Freezing one spin at a time: a lower bound for a 12-site piece of the triangular lattice in the Hubbard model

The sites, with one orbital each, lie on a triangular grid:

 1   2
   3   4   5   6
 7   8   9  10
          11  12

The 21 nearest-neighbour bonds are 1–2–3–4–5–6, 7–8–9–10–11–12, 1–3, 2–4, 3–7, 3–8, 4–8, 4–9, 5–9, 5–10, 6–10, 9–11 and 10–12. The Hamiltonian is H = −t Σ hᵢⱼ + U Σ nᵢ↑nᵢ↓, where hᵢⱼ = Σσ (c†ᵢσ cⱼσ + h.c.) hops along a bond. Here t = −1 and U = 6, so energies are in units of |t|.

We bound E₀, the lowest energy of this finite lattice model with 10 electrons, from below using only 12×12 matrices.

Bounds are rounded outwards (lower ones down, upper ones up), unless marked “about”. Gaps and percentages come from the printed numbers.

The one-electron levels are −2.137, −2.094, −1.555, −1.382, −1 (twice), −0.431, 0.527, 1.101, 1.182, 2.850 and 3.940, so 10 free electrons leave an open shell, with two in the two orbitals at −1. Minimizing the one-body part and the interaction separately gives about −16.34. From above, the best determinant found, which breaks spin symmetry with |n↑ − n↓| up to 0.90, gives −7.951 and a Lanczos vector of spin 0 over 627,264 determinants gives E₀ ≤ −9.354, a correlation energy of 1.403.

Every multiplet has a state with five electrons of each spin. Write H = H↑ + H↓, where H↑ has the up spins' one-body terms and half of the interaction. The down electrons don't move in H↑ (a Falicov–Kimball model), so its minimum is found by freezing them on five sites, raising those by 3, and filling the lowest five levels. H↓ has the same minimum. There are 792 patterns, in 396 symmetry classes, and all were bounded in interval arithmetic in 0.01 s. These are the lowest eight and the highest two. A bond is cut if just one of its ends holds a frozen electron.

frozen on | equivalent patterns | bonds cut | moving electrons there | energy ≥
{1, 2, 6, 11, 12} | 2 | 8 | 0.27 | −6.1924
{1, 2, 5, 6, 7} | 2 | 9 | 0.25 | −6.1181
{1, 2, 6, 7, 12} | 2 | 9 | 0.27 | −6.0935
{1, 5, 6, 7, 12} | 2 | 10 | 0.29 | −6.0851
{1, 2, 6, 7, 8} | 2 | 9 | 0.30 | −5.9994
{1, 2, 5, 6, 12} | 2 | 9 | 0.29 | −5.9921
{1, 5, 6, 7, 9} | 2 | 11 | 0.32 | −5.9467
{1, 2, 4, 6, 12} | 2 | 10 | 0.30 | −5.9401
{2, 3, 4, 8, 10} | 2 | 12 | 0.53 | −4.3011
{3, 4, 5, 8, 10} | 2 | 13 | 0.47 | −4.2555

With {1, 2, 6, 11, 12} frozen, the filled levels are −1.955, −1.857, −1.216, −0.749 and −0.414, and the next is 1.039. Before rounding, the filled levels add up to the table's first energy, so E₀ ≥ 2×(−6.1924) = −12.3848. That closes 57% of the distance from −16.34 to the upper bound and leaves 216% of the correlation energy.

Nothing yet makes the frozen and the moving electrons share one density, as the two spins do at Sᶻ = 0 in any multiplet. Adding Σ wᵢ(nᵢ↑ − nᵢ↓) to H↑ and subtracting it from H↓ leaves H unchanged, and keeps the halves mirror images. A moving electron now pays wᵢ and a frozen one −wᵢ. The table gives mean densities per spin and site for the pattern above, each rounded on its own, and tuned values of w, with w₁ = 0.

equivalent sites | frozen | moving | trial state | w
1, 12 | 1 | 0.03 | 0.41 | 0
2, 11 | 1 | 0.07 | 0.41 | 0.07
3, 10 | 0 | 0.74 | 0.43 | 0.32
4, 9 | 0 | 0.67 | 0.41 | 0.2
5, 8 | 0 | 0.65 | 0.41 | 0.15
6, 7 | 1/2 | 0.35 | 0.43 | 0.01

lowest patterns now | bonds cut | filled levels' sum ≥ | Σw over the pattern | energy ≥
{2, 3, 5, 6, 7} | 10 | −5.0023 | 0.56 | −5.5623
{1, 2, 3, 6, 8} | 8 | −5.0087 | 0.55 | −5.5587
{1, 2, 3, 6, 7} | 6 | −5.1479 | 0.41 | −5.5579
{1, 3, 4, 8, 9} | 9 | −4.6868 | 0.87 | −5.5568
{2, 3, 4, 7, 9} | 10 | −4.7546 | 0.8 | −5.5546
{1, 2, 5, 6, 9} | 10 | −5.1205 | 0.43 | −5.5505

So E₀ ≥ 2×(−5.5623) = −11.1246, and the gap shrinks by 42%, to 126% of the correlation energy. For other U and electron numbers N the same steps give:

U | N | a lowest pattern at w = 0 | bonds cut | E₀ ≥ | with tuned w | E₀ ≤ (determinant)
−4 | 10 | {2, 3, 5, 10, 11} | 14 | −29.747 | −29.210 | −27.322
0.5 | 10 | {1, 2, 6, 11, 12} | 8 | −15.693 | −15.436 | −15.287
2 | 10 | {1, 2, 6, 11, 12} | 8 | −14.239 | −13.339 | −12.269
4 | 10 | {1, 2, 6, 11, 12} | 8 | −13.071 | −11.901 | −9.352
8 | 10 | {1, 2, 6, 11, 12} | 8 | −11.950 | −10.639 | −7.354
16 | 10 | {1, 2, 6, 11, 12} | 8 | −11.156 | −9.834 | −6.789
6 | 4 | {6, 7} | 4 | −8.186 | −7.685 | −7.168
6 | 6 | {1, 2, 12} | 5 | −10.857 | −10.181 | −9.168
6 | 8 | {1, 6, 7, 12} | 8 | −12.711 | −11.714 | −9.465
6 | 12 | {1, 4, 6, 7, 9, 12} | 16 | −8.910 | −8.038 | −5.104
6 | 14 | {1, 3, 4, 6, 7, 10, 11} | 14 | −0.366 | −0.233 | 2.683
6 | 16 | {2, 3, 4, 5, 8, 9, 10, 11} | 8 | 9.546 | 9.932 | 12.576